Six protons and seven neutrons in the 0f7/2 shell with pairing and a quadrupole force: bounds on the lowest I = 9/2, T = 1/2 level

Six protons and seven neutrons occupy one j = 7/2 orbit, a finite basis of 16 states, as in the simplest model of ⁵³Fe on a ⁴⁰Ca core. In MeV,
H = −5 n₀ − 0.81 n₁ − 0.47 n₂ − 0.05 n₃ + 0.33 n₄ + 0.52 n₅ + 0.33 n₆ − 0.47 n₇,
where n_J counts the pairs of angular momentum J = 0, …, 7 (isospin 1 for even J, 0 for odd). The pair energies are those of a quadrupole–quadrupole attraction, rounded, with a further 4 MeV of attraction for J = 0. Bound E, the lowest of the two levels with total spin I = 9/2 and isospin T = 1/2.

Bounds are rounded outwards (lower ones down, upper ones up), and the certificate's collected terms down. Gaps and percentages come from the printed numbers.

⟨H⟩ depends only on the mean n_J ≥ 0, so minimizing it under any conditions that every state obeys bounds E from below. There are 13·12/2 = 78 pairs, so E ≥ 78·(−5) = −390. Written as a sum over pairs, T² fixes Y = n₀ + n₂ + n₄ + n₆ at T(T + 1)/2 + 3·13·11/8 = 54. Likewise I² fixes X = 2 n₁ + 6 n₂ + 12 n₃ + 20 n₄ + 30 n₅ + 42 n₆ + 56 n₇ at I(I + 1) + 13·11·j(j + 1) = 99/4 + 9009/4 = 2277. These sum rules give −162.88, at n₀ = 445/14, n₆ = 311/14 and n₇ = 24.

The square of the rank-k multipole operator (k = 2, …, 7) can't be negative. Recoupled into pairs, it is G_k = 13 + 2 Σ R_k(J) n_J ≥ 0, with R_k(J) = −8(−1)^J{7/2 7/2 J; 7/2 7/2 k} (a 6j symbol). The isovector one (k ≥ 1) is G′_k = 39 + 2 (Σ_(J even) − 3 Σ_(J odd)) R_k(J) n_J ≥ 0. The three holes form pairs too. In a channel of w = 2J + 1 (singlet) or 3(2J + 1) (triplet) states, reordering the operators counts h_J = n_J + w(1 − 2·13/16) ≥ 0 of them, so n₀ ≥ 15/8, n₁ ≥ 15/8, n₂ ≥ 75/8, n₃ ≥ 35/8, n₄ ≥ 135/8, n₅ ≥ 55/8, n₆ ≥ 195/8 and n₇ ≥ 75/8. The SO(5) quasi-spin Casimir gives n₀ = [(13 − v)(9 − v)/4 + t(t + 1) − 3/4]/8 at seniority v and reduced isospin t. State counting allows (v, t) = (3, 1/2), so n₀ = 15/8.

Of these 22 inequalities the minimum violates 14. Each step imposes the violated one that raises the bound most. Only the closest runners-up are named, and bounds come from the unrounded minima.
1. Imposing n₀ ≤ 15/8 gives E ≥ −31.38, at n₀ = 15/8, n₂ ≈ 34.90, n₆ = 827/48 and n₇ = 24. In its place, G′₃ (which was −78) would give −81.39, G₇ (which was −51) would give −82.80 and G′₇ (which was −25) would give −86.98.
2. Imposing n₅ ≥ 55/8 gives E ≥ −20.60, at n₀ = 15/8, n₂ ≈ 29.93, n₅ = 55/8, n₆ = 799/36 and n₇ = 137/8. In its place, n₄ ≥ 135/8 would give −23.13, G₄ (which was −15) would give −23.34 and G′₁ (which was −122) would give −23.74.
3. Imposing n₄ ≥ 135/8 gives E ≥ −12.35, at n₀ = 15/8, n₂ ≈ 19.62, n₄ = 135/8, n₅ = 55/8, n₆ ≈ 15.63 and n₇ = 137/8. In its place, G′₄ (which was −18) would give −12.50.
4. Imposing n₃ ≥ 35/8 gives E ≥ −6.23, at n₀ = 15/8, n₂ = 685/48, n₃ = 35/8, n₄ = 135/8, n₅ = 55/8, n₆ ≈ 20.98 and n₇ = 51/4. In its place, G₆ (which was −6.6) would give −7.16.
5. Imposing n₆ ≥ 195/8 gives E ≥ −4.28, at n₀ = 15/8, n₁ = 163/72, n₂ = 87/8, n₃ = 35/8, n₄ = 135/8, n₅ = 55/8, n₆ = 195/8 and n₇ = 755/72. In its place, G′₁ (which was −27) would give −4.51.
Now all 22 hold. For a certificate, subtract the conditions with rounded multipliers, collect terms, and give all 78 pairs the lowest coefficient:
H ≥ H − 4.4922 (15/8 − n₀) − 1.1537 h₅ − 0.71185 h₄ − 0.69704 h₃ − 0.57333 h₆ − 0.31481 (Y − 54) − 0.0062963 (X − 2277)
≥ 59.8821 − 0.8227 n₀ − 0.8226 n₁ − 0.8226 n₂ − 0.8226 n₃ − 0.8226 n₄ − 0.8226 n₅ − 0.8226 n₆ − 0.8226 n₇
≥ 59.8821 − 78·0.8227 ≥ −4.29. The unrounded certificate, which isn't printed, proves the stronger −4.28.
Leaving out one group at a time, the linear program falls to −11.02 without seniority and to −7.05 without the hole pairs, and can spare the G′_k, the even-rank G_k or the odd-rank G_k.

Trial states in this sector bound E from above. The best I = 9/2, T = 1/2 vector in 12 determinants (20 ms), with n_J ≈ 1.88, 2.16, 10.60, 4.60, 17.14, 6.88, 24.39, 10.37, gives E ≤ −3.92. (A state of greatest G₂ does as well, to two decimals.) The best vector's excess of 0.37 MeV over −4.29 comes from the certificate's terms (multiplier times value in the unrounded state), led by 0.71185·0.262 for h₄ (50%), 0.69704·0.221 for h₃ (42%) and 0.57333·0.0133 for h₆ (2%). The other 6% is rounding and smaller terms.

For O of the form a†a†a† (T1) or a†a†a (T2), the three-body terms of O†O + OO† ≥ 0 cancel, which leaves 37 matrix conditions on the n_J, of size ≤ 8. Step 5 satisfies them all, so they gain nothing.
conditions | E ≥ | gap | time
sum rules | −162.88 | 2880% | <1 ms
linear program | −4.28 | 6.5% | 3 ms
+ T1 | −4.28 | 6.5% | 30 ms
+ T2 | −4.28 | 6.5% | 60 ms
Gaps to the upper bound are shares of the 5.52 MeV spread of the pair energies. So −4.28 ≤ E ≤ −3.92 MeV, with the lower bound from the unrounded certificate.

For 13 nucleons and I = 9/2, each isospin has its own value of Y, and so its own two lower bounds and upper bound:
T | levels | linear program | + T1, T2 | E ≤
1/2 | 2 | −4.28 | −4.28 | −3.92
3/2 | 1 | −2.95 | −2.95 | −1.99
This proves that T = 1/2 lies lowest, by at least 0.97 MeV.